Two-sided bounds for a Dirac particle in the Deutsch potential

In the continuum in three dimensions (ħ = c = 1, unit mass), the radial Dirac equations are G′ + κG/r = (1 + E − V)F and F′ − κF/r = (1 − E + V)G, with V = −0.4(1 − e^(−0.2r))/r. Bound the lowest level above −1 for κ = −1 (1s1/2), κ = −2 (2p3/2) and κ = 1 (2p1/2). Errors are relative to the binding energy 1 − E.

Bounds are rounded outwards (lower ones down, upper ones up). Errors come from the printed numbers.

Eliminating F shows that Q = ∫[(G′ + κG/r)²/(1 + E − V) + (1 − E + V)G²] dr vanishes on an eigenfunction. Its denominator is positive for E > −1, as V ≤ 0. Completing the square with any guess y(r) for −F/G gives Q ≥ ∫(1 + y²)(L − E)G² dr, where L = V + (1 − y² + y′ − 2κy/r)/(1 + y²). So E ≥ inf L. Since Q falls as E rises, any G with Q < 0 at a trial energy under 1 puts a level below it (Talman's minimax). Averages are taken in G². From a simple start, and with coefficients from convex optimization, each step adds the term that does best and can be rounded and proved in interval arithmetic, with near ties going to the shorter formula. A few of the others, picked by rank, are compared with it, using unrounded and uncertified optima. The tables give L at a few radii, the lower bound's error, and the time to round and prove it. Errors are measured from the middle of a validated node count's interval.

Take κ = −1 (1s1/2). As V ≥ −0.4/r, E ≥ √(1 − 0.4²) ≥ 0.9165 (199%).
1. With y = 0.08, L = V + (0.9936 + 0.16/r)/1.0064 ≥ 0.9669, tightest at r ≈ 6.8.
2. Adding r e^(−0.05r) removes 93% of the error. That gain would be 94% as large with r/(400 + r²) and 31% with r/(0.25 + r²). With y = 0.015 + 0.0106r e^(−0.05r), y′ + 2y/r = 0.03/r + 0.00053(60 − r)e^(−0.05r) and L ≥ 0.97169, tightest at r ≈ 4.4 and 14.
3. Adding r/(5 + r) removes 74% of the error. That gain would be 81% as large with r/(400 + r²) and 23% with 1/(0.5 + r). The constant drops out. With y = 0.006r e^(−0.05r) + 0.06313r/(5 + r), y′ + 2y/r = 0.0003(60 − r)e^(−0.05r) + 0.06313(15 + 2r)/(5 + r)² and L ≥ 0.971958, tightest at r ≈ 5.3 and 12.
4. Adding r/√(4 + r²) removes 51% of the error. That gain would be 67% as large with r/(4 + r²) and under 1% with a constant. With y = 0.0045r e^(−0.05r) + 0.0858r/(5 + r) − 0.00622r/√(4 + r²), y′ + 2y/r = 0.000225(60 − r)e^(−0.05r) + 0.0858(15 + 2r)/(5 + r)² − 0.01244(6 + r²)/(4 + r²)^(3/2) and L ≥ 0.972007, tightest at r ≈ 5.7.
A node count gives 0.9720545 < E < 0.9720546.
step | L(2) | L(4.8) | L(8.7) | L(14) | L(20) | error | time
1 | 1.0008 | 0.9690 | 0.9676 | 0.9718 | 0.9756 | 18% | 10 ms
2 | 0.97449 | 0.97171 | 0.97193 | 0.97169 | 0.97244 | 1.3% | 60 ms
3 | 0.972585 | 0.971963 | 0.971982 | 0.971979 | 0.972490 | 0.35% | 0.1 s
4 | 0.972016 | 0.972009 | 0.972010 | 0.972035 | 0.972415 | 0.17% | 0.2 s
G = r e^(−0.15r) has ⟨V⟩ = −24/625 ≈ −0.0384000 and ⟨0.15²/(1.97279 − V)⟩ ≈ 0.0111879, whose sum is below −0.02721, so E ≤ 0.97279 (2.6%). G = r e^(−0.226√(r² + 100)) has ⟨V⟩ ≈ −0.03884286 and ⟨(0.226r/√(100 + r²))²/(1.972076 − V)⟩ ≈ 0.01091826, whose sum is below −0.027924, so E ≤ 0.972076 (0.077%). The Schrödinger equation gives about 0.9720872, rest mass included, which these bounds exclude even without the node count.

Take κ = −2 (2p3/2). As V ≥ −0.4/r, E ≥ √(1 − (0.4/2)²) ≥ 0.9797 (34%).
1. With y = 0.075, L = V + (0.994375 + 0.3/r)/1.005625 ≥ 0.9832, tightest at r ≈ 13.
2. Adding r/√(100 + r²) removes 92% of the error. That gain would be 97% as large with e^(−0.1r). With y = 0.0097 + 0.073r/√(100 + r²), y′ + 4y/r = 0.0388/r + 0.292(125 + r²)/(100 + r²)^(3/2) and L ≥ 0.9847, tightest at r ≈ 17.
3. Adding r/√(400 + r²) removes 88% of the error. That gain would be 97% as large with r e^(−0.02r). With y = 0.0148 + 0.05574r/√(100 + r²) + 0.01526r/√(400 + r²), y′ + 4y/r = 0.0592/r + 0.22296(125 + r²)/(100 + r²)^(3/2) + 0.06104(500 + r²)/(400 + r²)^(3/2) and L ≥ 0.984813, tightest at r ≈ 7.5, 17 and 32.
A node count gives 0.98482857 < E < 0.98482858.
step | L(5) | L(10) | L(16) | L(24) | L(40) | error | time
1 | 0.9979 | 0.9841 | 0.9835 | 0.9847 | 0.9863 | 11% | 10 ms
2 | 0.98488 | 0.98493 | 0.98471 | 0.98484 | 0.98522 | 0.85% | 0.1 s
3 | 0.985019 | 0.984822 | 0.984814 | 0.984815 | 0.984818 | 0.10% | 0.2 s
G = r² e^(−0.14r) has ⟨V⟩ = −25669/1036800 ≈ −0.0247579 and ⟨0.14²/(1.985 − V)⟩ ≈ 0.0097526, whose sum is below −0.015, so E ≤ 0.985 (1.1%). G = r² e^(−0.162√(r² + 64)) has ⟨V⟩ ≈ −0.025159382 and ⟨(0.162r/√(64 + r²))²/(1.9848319 − V)⟩ ≈ 0.009991281, whose sum is below −0.0151681, so E ≤ 0.9848319 (0.022%).

Take κ = 1 (2p1/2).
1. With y = −1.45/r + 0.07, y′ − 2y/r = 4.35/r² − 0.14/r and L ≥ 0.983, tightest at r ≈ 13.
2. Adding r/√(100 + r²) removes 91% of the error. That gain would be 99.5% as large with e^(−0.1r). With y = −1.4/r − 0.011 + 0.0911r/√(100 + r²), y′ − 2y/r = 4.2/r² + 0.022/r − 0.1822(50 + r²)/(100 + r²)^(3/2) and L ≥ 0.98458, tightest at r ≈ 5.1 and 17.
3. Adding r/√(400 + r²) removes 87% of the error. That gain would be 99.9% as large with r e^(−0.02r). With y = −1.4529/r + 0.011 + 0.0551r/√(100 + r²) + 0.01908r/√(400 + r²), y′ − 2y/r = 4.3587/r² − 0.022/r − 0.1102(50 + r²)/(100 + r²)^(3/2) − 0.03816(200 + r²)/(400 + r²)^(3/2) and L ≥ 0.984712, tightest at r ≈ 7.8 and 20.
A node count gives 0.98473095 < E < 0.98473096.
step | L(5) | L(10) | L(16) | L(24) | L(40) | error | time
1 | 0.9964 | 0.9836 | 0.9834 | 0.9850 | 0.9869 | 11% | 0.1 s
2 | 0.98459 | 0.98481 | 0.98459 | 0.98475 | 0.98531 | 0.99% | 0.2 s
3 | 0.984948 | 0.984720 | 0.984715 | 0.984714 | 0.984740 | 0.12% | 0.4 s
G = r² e^(−0.14r) has ⟨V⟩ = −25669/1036800 ≈ −0.0247579 and ⟨(3/r − 0.14)²/(1.9849 − V)⟩ ≈ 0.0096521, whose sum is below −0.0151, so E ≤ 0.9849 (1.1%). G = r² e^(−0.163√(r² + 64)) has ⟨V⟩ ≈ −0.025260658 and ⟨(3/r − 0.163r/√(64 + r²))²/(1.9847336 − V)⟩ ≈ 0.009994243, whose sum is below −0.0152664, so E ≤ 0.9847336 (0.017%).

Without the node counts, the best bounds above put E(−2) − E(−1) between 0.012737 and 0.012825, and E(1) − E(−2) between −0.000120 and −0.000079, which fixes the sign of this spin–orbit splitting.